Klein–Gordon levels of a pion bound to a uniformly charged Cr nucleus, from both sides

In the continuum in three dimensions (ħ = c = 1, unit mass), (E − V)²ψ = (1 − ∇²)ψ with V = −0.175(3 − r²/10.24)/6.4 for r < 3.2 and −0.175/r beyond. This models a fixed nucleus with Z = 24, with rounded parameters and no other forces, and mc² is taken as 139.6 MeV. Bound the lowest positive E for ℓ = 0, ℓ = 1 and ℓ = 2. Errors are relative to the binding energy 1 − E.

Bounds are rounded outwards (lower ones down, upper ones up). Errors come from the printed numbers.

In each sector, and for any φ(r), completing a square gives 1 − ∇² ≥ M = 1 + φ′ + (2ℓ + 2)φ/r − φ². A solution needs (E − V)² ≥ M somewhere, and V ≤ 0, so E ≥ inf L with L = V + √M. From above, a trial energy E < 1 is at or above the level once ⟨(E − V)²⟩ ≥ 1 + ⟨p²⟩ in some state, so any reduced radial function u gives E ≤ ⟨V⟩ + √(1 + ⟨p²⟩ − ⟨V²⟩ + ⟨V⟩²). From a simple start, and with coefficients from convex optimization, each step adds the term that does best and can be rounded and proved close to its optimum in interval arithmetic, with near ties going to the shorter formula. A few of the others, picked by rank, are compared with it, using unrounded and uncertified optima. The tables give L at a few radii, the lower bound's error, and the time to round and prove it. Errors are measured from the middle of a validated node count's interval.

Take ℓ = 0. As V ≥ −0.175/r, N = ½ + √(0.25 − 0.030625) ≈ 0.968375 gives E ≥ N/√(N² + 0.030625) ≥ 0.9840 (17%).
1. With φ = 0.177, M = 0.354/r + 0.968671 and L ≥ 0.9841, tightest at r ≈ 3.2 and ∞.
2. Adding r e^(−r) removes 69% of the error. That gain would be 83% as large with e^(−0.5r) and 9.9% with e^(−2r). With φ = 0.158 − 0.23r e^(−r), M = 0.316/r + 0.975036 − 0.69e^(−r) + 0.30268r e^(−r) − 0.0529r²e^(−2r) and L ≥ 0.98562, tightest at r ≈ 1.5, 2.6 and 7.6.
3. Adding r/√(4 + r²) removes 41% of the error. That gain would be 96% as large with r/(0.25 + r²) and 54% with e^(−0.2r). With φ = 0.03 − 0.11r e^(−r) + 0.1333r/√(4 + r²), M = 0.06/r + 0.9991 + 0.3999/√(4 + r²) − 0.007998r/√(4 + r²) − 0.01776889r²/(4 + r²) − 0.1333r²/(4 + r²)^(3/2) − 0.33e^(−r) + 0.1166r e^(−r) + 0.029326r²e^(−r)/√(4 + r²) − 0.0121r²e^(−2r) and L ≥ 0.9859, tightest at r ≈ 2.9 and 8.9.
A node count gives 0.98629872 < E < 0.98629873.
step | L(2) | L(4.4) | L(8.5) | L(15) | L(30) | error | time
1 | 0.9990 | 0.9845 | 0.9846 | 0.9845 | 0.9844 | 16% | 20 ms
2 | 0.98587 | 0.98715 | 0.98569 | 0.98638 | 0.98693 | 5.0% | 80 ms
3 | 0.98884 | 0.98700 | 0.98592 | 0.98607 | 0.98629 | 2.9% | 0.1 s
u = r e^(−0.15r) has ⟨p²⟩ = 9/400 = 0.0225, ⟨V⟩ ≈ −0.024598 and ⟨V²⟩ ≈ 0.000860, so the root is about 1.011061 and E ≤ 0.98647 (1.3%). u = r e^(−0.166√(r² + 9)) has ⟨p²⟩ ≈ 0.02293735, ⟨V⟩ ≈ −0.02498534 and ⟨V²⟩ ≈ 0.00086106, so the root is about 1.01128659 and E ≤ 0.9863013 (0.019%). The Schrödinger level, near 0.986479 with its rest mass, is too high by about 1.3%.

Take ℓ = 1. As V ≥ −0.175/r, N = ½ + √(2.25 − 0.030625) ≈ 1.98976 gives E ≥ N/√(N² + 0.030625) ≥ 0.9961546 (0.057%).
1. With φ = 0.0896, M = 0.3584/r + 0.99197184 and L ≥ 0.99597, tightest at r = ∞.
2. Adding r/(1 + r²) removes 99% of the error. That gain would be 99% as large with r/(1 + r). With φ = 0.0876 + 0.0106r/(1 + r²), M = 0.3504/r + 0.99232624 + 0.053/(1 + r²) − 0.00185712r/(1 + r²) − 0.02131236r²/(1 + r²)² and L ≥ 0.9961543, tightest at r ≈ 21.
A node count gives 0.9961567869 < E < 0.9961567870.
step | L(7) | L(16) | L(27) | L(41) | L(70) | error | time
1 | 0.99636 | 0.99622 | 0.99614 | 0.99609 | 0.99604 | 4.9% | 20 ms
2 | 0.9961590 | 0.9961545 | 0.9961544 | 0.9961547 | 0.9961550 | 0.065% | 90 ms
u = r² e^(−0.088r) has ⟨p²⟩ = 0.007744, ⟨V⟩ ≈ −0.0076979983 and ⟨V²⟩ ≈ 0.0000786869, so the root is about 1.0038548562 and E ≤ 0.996156858 (0.0018%).

Take ℓ = 2. As V ≥ −0.175/r, N = ½ + √(6.25 − 0.030625) ≈ 2.993867478 gives E ≥ N/√(N² + 0.030625) ≥ 0.99829599919 (0.000033%).
1. With φ = 0.0599, M = 0.3594/r + 0.99641199 and L ≥ 0.998204, tightest at r = ∞.
2. Adding r/(4 + r²) removes 99.7% of the error. That gain would be 99.8% as large with 1/(2 + r). With φ = 0.05833 + 0.00772r/(4 + r²), M = 0.34998/r + 0.9965976111 + 0.05404/(4 + r²) − 0.0009006152r/(4 + r²) − 0.0154995984r²/(4 + r²)² and L ≥ 0.9982957, tightest at r ≈ 49.
3. Adding e^(−0.5r) removes 92% of the error. That gain would be 102% as large with r e^(−0.5r) (which couldn't be rounded and proved close to its optimum). With φ = 0.058351 + 0.006287r/(4 + r²) + 0.0023e^(−0.5r), φ′ + 6φ/r = 0.350106/r + 0.006287(28 + 5r²)/(4 + r²)² + 0.00115(12/r − 1)e^(−0.5r) and L ≥ 0.998295975, tightest at r ≈ 9.7 and 51.
A node count gives 0.9982959997 < E < 0.9982959998.
step | L(20) | L(37) | L(57) | L(83) | L(100) | error | time
1 | 0.998415 | 0.998328 | 0.998288 | 0.998263 | 0.998253 | 5.4% | 20 ms
2 | 0.99829906 | 0.99829587 | 0.99829573 | 0.99829598 | 0.99829613 | 0.018% | 0.1 s
3 | 0.998296238 | 0.998295996 | 0.998295977 | 0.998295998 | 0.998296012 | 0.0015% | 0.2 s
u = r³ e^(−0.058r) has ⟨p²⟩ = 0.003364, ⟨V⟩ ≈ −0.003383333 and ⟨V²⟩ ≈ 0.000013736, so the root is about 1.001679445 and E ≤ 0.99829612 (0.0071%). u = r^2.96 e^(−0.0577r) has ⟨p²⟩ ≈ 0.0034200024, ⟨V⟩ ≈ −0.0034113170 and ⟨V²⟩ ≈ 0.0000140023, so the root is about 1.0017073611 and E ≤ 0.998296045 (0.0027%).

Without the node counts, the best bounds above put the steps from one of these levels to the next between 1.375 and 1.432 MeV, and between 0.29862 and 0.29895 MeV.